A renormalized lower bound for a spin-½ chain with XXZ, ZXX, XX and ZZ terms

Each site n ∈ ℤ has a spin ½, with Pauli matrices Xₙ, Yₙ, Zₙ, and

H = Σₙ [−XₙXₙ₊₁Zₙ₊₂ − ZₙXₙ₊₁Xₙ₊₂ + 1.5 XₙXₙ₊₁ + ZₙZₙ₊₁].

Bound the ground-state energy per site, e, by consistent marginals that a matrix-product tensor compresses.

Bounds are rounded outwards (lower ones down, upper ones up). Gaps come from the printed numbers.

Turning every second spin by π about z makes the summand XₙXₙ₊₁Zₙ₊₂ + ZₙXₙ₊₁Xₙ₊₂ − 1.5 XₙXₙ₊₁ + ZₙZₙ₊₁, and all below is in that frame. Take the matrix-product state with A(↑) = [[−7, 4], [−4, 2]] and A(↓) = [[9, 3], [−3, 2]]. On the entries 11, 12, 22 of a symmetric M, its transfer map M → ΣAMAᵀ is [[130, −2, 25], [1, −21, 14], [25, −28, 8]], with leading eigenvalue 134.75. Contracting with the left and right fixed points [[0.839, −0.020], [−0.020, 0.161]] and [[0.839, 0.020], [0.020, 0.161]] (shown rounded) gives ⟨XₙXₙ₊₁Zₙ₊₂⟩ = −0.3125, ⟨ZₙXₙ₊₁Xₙ₊₂⟩ = −0.3125, ⟨XₙXₙ₊₁⟩ = 0.7899 and ⟨ZₙZₙ₊₁⟩ = −0.2540, so e ≤ −2.0638. Bond dimension χ = 48 gives e ≤ −2.0906. The best product state found has −1.8211, which puts the correlation energy at about 0.2695. Gaps to −2.0906, in brackets below, are fractions of that.

Minimizing the energy over density matrices of a window whose left and right marginals agree gives e ≥ −2.693 on 3 sites (224%), −2.233 on 4 (53%), −2.223 on 5 (49%), −2.148 on 6 (21%), −2.130 on 7 (15%) and −2.130 on 8 (15%), the last in 15 s.

Beyond six sites, keep only ω = (1⊗W⊗1)ρ(1⊗W⊗1)ᵀ, of side 4χ², where W sends the inner spins to the product of their matrices: ↑↑ → [[33, −20], [20, −12]], ↑↓ → [[−75, −13], [−42, −8]], ↓↑ → [[−75, 42], [13, −8]], ↓↓ → [[72, 33], [−33, −5]], and so on. If R and L multiply in one more spin's matrix on the right and on the left, the next length's ω′ ⪰ 0 has tr_right ω′ = (1⊗R)ω(1⊗R)ᵀ and tr_left ω′ = (L⊗1)ω(L⊗1)ᵀ. The state is also averaged over the rotation by π about z, which the six-site ρ must respect. The true state meets all these conditions whatever the tensor, so each entry below is a lower bound on e. A column ends when it stalls, closes the gap or grows costly.

sites | side of ρ | the tensor above | a χ = 3 tensor with energy −2.0820 | a χ = 4 tensor with energy −2.0888
8 | 256 | −2.130 (15%), 0.2 s | −2.130 (15%), 0.6 s | −2.130 (15%), 4 s
12 | 4096 | −2.117 (9.8%), 0.4 s | −2.101 (3.9%), 2 s | −2.0992 (3.2%), 16 s
16 | 65536 | −2.117 (9.8%), 0.6 s | −2.0978 (2.7%), 3 s | −2.0956 (1.9%), 32 s
24 | 2²⁴ | not run | −2.0961 (2.0%), 6 s | −2.0933 (1.0%), 60 s
32 | 2³² | not run | −2.0961 (2.0%), 8 s | not run

Compression leaves a gap of 0.0027 at best in this table, 15 times smaller than the 0.0394 of eight full sites. A random χ = 2 tensor gives −2.131 (15%) on 12 sites. Altogether −2.0933 ≤ e ≤ −2.0906. The lower bound comes from the table's entry for 24 sites and χ = 4, and the upper from the state with χ = 48, by separate certificates that are not printed.

uncertified mean, in the turned frame | optimum on 24 sites, χ = 4 | a trial state of large χ
XₙXₙ₊₁Zₙ₊₂ | −0.3539 | −0.3514
ZₙXₙ₊₁Xₙ₊₂ | −0.3539 | −0.3514
XₙXₙ₊₁ | 0.7281 | 0.7362
ZₙZₙ₊₁ | −0.2932 | −0.2836